Bose–Bose mixture on the simple orthorhombic lattice at filling 1/2 + 1/2

Each site of the infinite simple orthorhombic lattice holds any number of bosons a and b, with n = n_a + n_b. A site has 2 a-axis bonds, 2 b-axis bonds and 2 c-axis bonds.
H = −Σ_a-axis K_ij − ¼ Σ_b-axis K_ij − ½ Σ_c-axis K_ij + Σ u_i, with K_ij = a_i†a_j + b_i†b_j + h.c. and u = 10n_a(n_a − 1) + 20n_b(n_b − 1) + 15n_a n_b.
Bound e, the lowest energy per site at mean density ⟨n_a⟩ = 1/2 and ⟨n_b⟩ = 1/2.

Bounds and percentage ranges are rounded outwards (lower ends down, upper ends up). Gaps and other percentages come from the printed numbers.

Anderson's bound writes H as a sum of overlapping cluster Hamiltonians h, each at least its lowest level. A chemical potential handles the density: replacing u by v = u − n shifts e by −1. Each h conserves N = Σ n, so small N can be diagonalized (levels at or near the minimum are rounded down, to certified floors). For the tail of large N, h is bounded by a sum of one-site floors, since ±K_ij ≤ n_i + n_j, and minimizing over the composition gives u ≥ (115/12)n² − 10n_a − 20n_b. Of the coefficients of n_a and n_b, the lower is used for n.
An a-axis bond has h = −K₁₂ + (2/7)(v₁ + v₂). On |a, b⟩, |ab, 0⟩ (symmetrized) it is [−4/7, −2; −2, 26/7]. For N = 0…4 the lowest levels, with their (N_a, N_b), are 0, −1.286 (1, 0), −1.3598 (1, 1), 1.535 (2, 1), 6.445 (2, 2). For whole n the floor is (115/42)n² − 7n ≥ 8n − 285/14 on each end, so h ≥ 8N − 285/7, which is at least −0.7143 from N = 5 on.
A b-axis bond has 1/4 times the h of an a-axis bond.
A c-axis bond has 1/2 times the h of an a-axis bond.
So e ≥ 1 − 1.3598 − 0.34 − 0.6799 ≥ −1.380.

Trial states bound e from above. The best Gutzwiller product of one-site states that was found has probabilities P(0), P(1), … ≈ 0.032, 0.936, 0.032, <0.001, … with |⟨a⟩| = 0.31 and |⟨b⟩| = 0.26. From its unrounded amplitudes, on-site energy 0.5273 and hopping −0.562 give e ≤ −0.034. Products of clusters of 2 sites, holding 1/2 of the a-axis bonds, give −0.131. Those of 3 sites, holding 2/3 of the a-axis bonds, give −0.153.

In the table, a cluster's bonds first have equal weights within a class, each with its share of its ends. Then each u, n_a, n_b and bond gets its own weight. The chemical potential is optimized for every entry. Sectors up to the listed N are certified one by one, on symmetric states, which hold the lowest level by Perron–Frobenius. Gaps from the reweighted bounds to −0.153 are relative to T = 0.303, the size of the hopping energy in the cluster product.
clusters | sites | N ≤ | states in the largest sector | e ≥ (equal) | e ≥ (reweighted) | gap | seconds
bonds | 2, 2, 2 | 18 | 50 | −1.380 | −1.380 | 405% | 3
pairs of adjacent bonds of one class | 3, 3, 3 | 10 | 225 | −0.914 | −0.858 | 233% | 5
4-rings | 4, 4, 4 | 10 | 784 | −0.882 | −0.765 | 202% | 5

Once averaged over the lattice's symmetries, a state has the same ⟨n⟩, ⟨u⟩ and ⟨K⟩ throughout each class, and reweighting exploits that. The optimum of the equally weighted 4-rings has these uncertified averages (leaving out a cluster whose bonds' best weights are nearly 0, where any missing share lies):
part | averages | its best share of the class's u or K
α: 4 sites of degree 2 | ⟨n⟩ = 1.00, ⟨u⟩ = 0.828 | 0.33
2 a-axis bonds α–α | ⟨K⟩ = 1.21 | 0.33
2 b-axis bonds α–α | ⟨K⟩ = 0.33 | 0.99
β: 4 sites of degree 2 | ⟨n⟩ = 1.00, ⟨u⟩ = 0.786 | 0.67
2 a-axis bonds β–β | ⟨K⟩ = 1.09 | 0.67
2 c-axis bonds β–β | ⟨K⟩ = 0.59 | 1.00
After reweighting, ⟨u⟩ = 0.786 on sites, ⟨K⟩ = 0.98 on a-axis bonds, ⟨K⟩ = 0.76 on b-axis bonds and ⟨K⟩ = 0.76 on c-axis bonds. Leaving the weights of n, of u or of the bonds unoptimized gives −0.792, −0.857 or −0.882. With all weights free, also making equivalent sites agree on every P(n) up to n = 4 gives −0.764. Thus −0.764 ≤ e ≤ −0.153, and the Gutzwiller bound is too high by 39% to 241% of T.

With the hopping scaled by s, using reweighted pairs of adjacent bonds of one class:
s | e ≥ | Gutzwiller e ≤
1/4 | −0.050 | 0.000
1/2 | −0.206 | 0.000
3/4 | −0.478 | 0.000
5/4 | −1.331 | −0.278
3/2 | −1.880 | −0.664
2 | −3.137 | −1.677
As e is concave in s, the true hopping energy at s = 1 is at least (−3.137 + 0.153)/1 = −2.984 and at most (−0.153 + 0.05)/0.75 < −0.137.